Two equal rooms joined by two doors

The hard box 0 < x < 14, 0 < y < 12 has a thin hard wall at x = 7, open for 0 < y < 2 and 3 < y < 4. Bound the lowest levels of the continuum −∇².

Bounds, including those on the lowest level's shift, are rounded outwards (lower ones down, upper ones up). Gaps and the shift come from the printed numbers.

Without the wall, the first levels are 85π²/7056 = 0.1189 and 193π²/7056 = 0.2699594. With the doors shut, the first is 193π²/7056 = 0.2699594. At energy E, the mode sin qy with q = mπ/12 has κ = √(q² − E), and with unit value at the wall and zero at both ends, its slope drops there by D = 2κ coth 7κ.

Weinstein's method lowers the levels by relaxing ψ = 0 on the wall to the single condition ∫gψ dy = 0. Take g = 5 on (2, 2.25), 3 on (2.25, 2.75), 8 on (2.75, 3), 12 on (4, 4.25) and 3 on (4.25, 12), so that G = ∫g sin qy dy = [5 cos(2q) − 2 cos(9q/4) + 5 cos(11q/4) − 8 cos(3q) + 12 cos(4q) − 9 cos(17q/4) − 3 cos(12q)]/q. At E = 0.256:

m | κ | D | G | G²/D ≤
1 | 0.432968i | −7.782 | 22.1121 | −62.83
2 | 0.134743 | 0.36581 | −2.16556 | 12.82
3 | 0.600708 | 1.20195 | 3.94227 | 12.94
4 | 0.9169 | 1.834 | −4.379 | 10.46
5 | 1.2073 | 2.415 | 0.7925 | 0.27
6 | 1.487 | 2.974 | −2.789 | 2.62
7 | 1.7614 | 3.523 | 0.624 | 0.12
8 | 2.0324 | 4.065 | −3.522 | 3.06
9 | 2.301 | 4.602 | −1.435 | 0.45
10 | 2.5686 | 5.137 | −2.475 | 1.20

The later terms add at most 18.59, for a total of at most −0.3. A negative total means that the constraint removes the one level below E, so λ₁ ≥ 0.256. From above, let ψ solve −∇²ψ = Eψ in each room. Across the doors it is piecewise linear, with 0 at the ends and 3 at 1, 4 at 1.5 and 6 at 3.5. Its transform is F = [sin(q) + 10 sin(3q/2) − 8 sin(2q) − 12 sin(3q) + 24 sin(7q/2) − 12 sin(4q)]/q². At E = 0.268:

m | κ | D | F | F²D ≤
1 | 0.44661066i | −58.307 | 3.6264 | −766.7
2 | 0.07846 | 0.3139 | 5.226 | 8.6
3 | 0.5906 | 1.182 | 4.288 | 21.8
4 | 0.9103 | 1.821 | 2.125 | 8.3
5 | 1.2023 | 2.405 | 0.751 | 1.4
6 | 1.483 | 2.966 | 1.257 | 4.7
7 | 1.758 | 3.516 | 2.983 | 31.3
8 | 2.0294 | 4.059 | 4.146 | 69.8
9 | 2.2986 | 4.597 | 3.345 | 51.5
10 | 2.5663 | 5.133 | 0.724 | 2.7

The later terms add at most 338.0, for a total of at most −228.6. This has the sign of ∫|∇ψ|² − Eψ², so λ₁ ≤ 0.268. With several functions of each kind the sums become matrices, whose negative eigenvalues count the levels. The first row below starts afresh, with a constant g on each piece of wall and a single hat function in each door, and later rows subdivide these, most finely near the wall's tips. Levels that the first row already fixes to within 0.05% are left out.

functions g, ψ | λ₁ | λ₃ | λ₅ | λ₁'s gap/shift | time
2, 2 | 0.250 to 0.268 | 0.403 to 0.471 | 0.669 to 0.812 | 483% | 0.1 s
8, 6 | 0.2644 to 0.2667 | 0.456 to 0.469 | 0.8036 to 0.8080 | 62% | 0.1 s
16, 13 | 0.26597 to 0.26634 | 0.4664 to 0.4678 | 0.8045 to 0.8071 | 9.9% | 0.2 s
34, 30 | 0.266196 to 0.266233 | 0.4673 to 0.4676 | 0.8065 to 0.8068 | 0.99% | 0.3 s

The shift of λ₁ from the shut room is 0.003726 to 0.003764, and the table divides by the first. This shift is also the splitting from the lowest odd state, since that ignores the doors.